The 1sσ level of PN²¹⁺ at R = 0.3 bohr

An electron in ℝ³ has H = −½Δ − 15/r_A − 7/r_B in atomic units, with A and B fixed 0.3 apart. In ξ = (r_A+r_B)/0.3 and η = (r_B−r_A)/0.3, 1sσ has axial angular momentum m = 0, no node in ξ and no node in η. We enclose the 1sσ eigenvalue E.

Bounds are rounded outwards (lower ones down, upper ones up). Gaps and percentages come from the printed numbers, unless stated otherwise.

At R = 0 the level is the 1s state of charge 22, at −242. At large R, 1sσ becomes A's n = 1 parabolic state with n₁ = 0, n₂ = 0, at −225/2. The multipole series −225/2 − 7/R estimates −135.83, without proof.

With E = −(200/9)p², 2r_Ar_B(H−E) splits into
X = −∂(ξ²−1)∂ + p²(ξ²−1) − 6.6ξ on ξ > 1 and Y = −∂(1−η²)∂ + p²(1−η²) − 2.4η on |η| < 1.
Let α be X's lowest eigenvalue, and β Y's lowest. Both grow with p, and they cancel at the p of 1sσ. So any p and λ with α ≥ λ ≥ −β prove E ≥ −(200/9)p², and the reverse inequalities prove the reverse.

For a lower bound take p = 2.48 and λ = −1.99, and put ν = 6.6/2p = 165/124 and x = 4.96(ξ−1). Expand in Laguerre functions, f = e^(−x/2) Σ cₖLₖ(x). X is the diagonal 9.92(k+1/2) − ν(ν−1) − 6.6, plus D†D with D = x d/dx + x/2 − 41/124. D†D is a sum of squares that link neighbouring k. Dropping the squares that reach k ≥ 2 can only lower X + 1.99. It leaves a diagonal tail ≥ 19.7 and this form, exact in the proof and rounded here:
−0.08997c₀² + 9.830c₁² + (0.3306c₀ + c₁)².
Gaussian elimination, here and below on the exact form, gives the pivots 0.0194 (c₀), 5.18 (c₁). Each negative one counts an eigenvalue under λ, and with no negative pivot, α ≥ −1.99.

On series Σ (2l+1)uₗPₗ(η) of Legendre polynomials, Y − 1.99 has the form Σ [(2l+1)(l²+l−4.39)uₗ² + 2.4(l+1)(uₗ−uₗ₊₁)² + 6.1504(l+1)(l+2)(uₗ−uₗ₊₂)²/(2l+3)]. Dropping the squares that reach l ≥ 6 leaves a tail ≥ 37.61 and this symmetric 6×6 band matrix:
l | diagonal | to l+1 | to l+2 | pivot
0 | 2.110 | −2.4 | −4.100 | 2.11
1 | 7.410 | −4.8 | −7.380 | 4.68
2 | 34.69 | −7.2 | −10.54 | 7.60
3 | 91.12 | −9.6 | −13.67 | 15.1
4 | 172.6 | −12 | – | 50.1
5 | 307.4 | – | – | 248
With no negative pivot, β ≥ 1.99 and E ≥ −(200/9)(2.48)² ≥ −136.7.

For an upper bound keep every square, but set the coefficients with k ≥ 2 or l ≥ 6 to zero, which can only raise α and β. At p = 2.47, λ = −2 and ν = 330/247, X + 2 gives
−0.1090c₀² + 9.771c₁² + (0.3360c₀ + c₁)² + (−0.6640c₁)²,
which is about −0.67 at (c₀, c₁) = (20, −1), so α < −2. Y − 2 gives Σ [(2l+1)(l²+l−4.4)uₗ² + 2.4(l+1)(uₗ−uₗ₊₁)² + 6.1009(l+1)(l+2)(uₗ−uₗ₊₂)²/(2l+3)], which is about −2.9 at (u₀, u₁, u₂, u₃, u₄, u₅) = (38, 20, 8, 2, 1, 0). So β < 2 and E < −135.5.

Keeping N Laguerre and L Legendre terms, and tuning p, gives these bounds on E. The spreads are the distances between the two bounds on α, and on β, at the true p.
N | L | α spread | β spread | lower | upper | gap/(−E) | time
0 | 0 | – | – | −432 | none | – | 7 ms
2 | 2 | 0.0004 | 4 | −327 | −118 | 153% | 8 ms
2 | 4 | 0.0004 | 0.3 | −145.5 | −135.6 | 7.3% | 7 ms
2 | 6 | 0.0004 | 0.002 | −136.259 | −136.194 | 0.048% | 7 ms
3 | 8 | 7×10⁻⁶ | 3×10⁻⁶ | −136.19853 | −136.19826 | 0.00020% | 7 ms
4 | 10 | 2×10⁻⁷ | 2×10⁻⁹ | −136.1983049 | −136.1982987 | 4.6×10⁻⁶% | 7 ms
The first row, with no squares, solves 2p + 3.3/p − 10.89/p² = 9. With long cuts but one whole group of squares omitted, the bound is −294 without p²(1−η²) (116% too low), −159 without 2.4(1−η) (17% too low) and −138.6 without D†D (1.8% too low). The estimate −135.83 was 0.27% too high.

Uncertified, the eigenfunctions of X and Y for 1sσ have ⟨ξ⟩ = 1.214, ⟨ξ²⟩ = 1.520, ⟨η⟩ = 0.757 and ⟨η²⟩ = 0.638. So ⟨1/r_A⟩ = (20/3)(1.214 + 0.757)/(1.520 − 0.638) = 14.9, ⟨1/r_B⟩ = (20/3)(1.214 − 0.757)/(1.520 − 0.638) = 3.45. Their unrounded values give ⟨−½Δ⟩ = 111 and, by the virial theorem, dE/dR = 83.

Changing B's charge at R = 0.3, cuts that reach a gap of 0.01% before rounding give:
Z_B | p | N | L | E
0 | 2.3 | 1 | 7 | [−112.51, −112.49]
1.75 | 2.3 | 2 | 7 | [−118.36, −118.34]
3.5 | 2.4 | 2 | 7 | [−124.25, −124.24]
5.25 | 2.4 | 2 | 7 | [−130.20, −130.18]
7 | 2.5 | 2 | 7 | [−136.21, −136.19]
8.75 | 2.5 | 2 | 7 | [−142.32, −142.30]
10.5 | 2.6 | 2 | 7 | [−148.59, −148.56]
The lowest m = 0 level is concave in Z_B, with slope −⟨1/r_B⟩, so the chords beside 7 prove 3.42 ≤ ⟨1/r_B⟩ ≤ 3.51.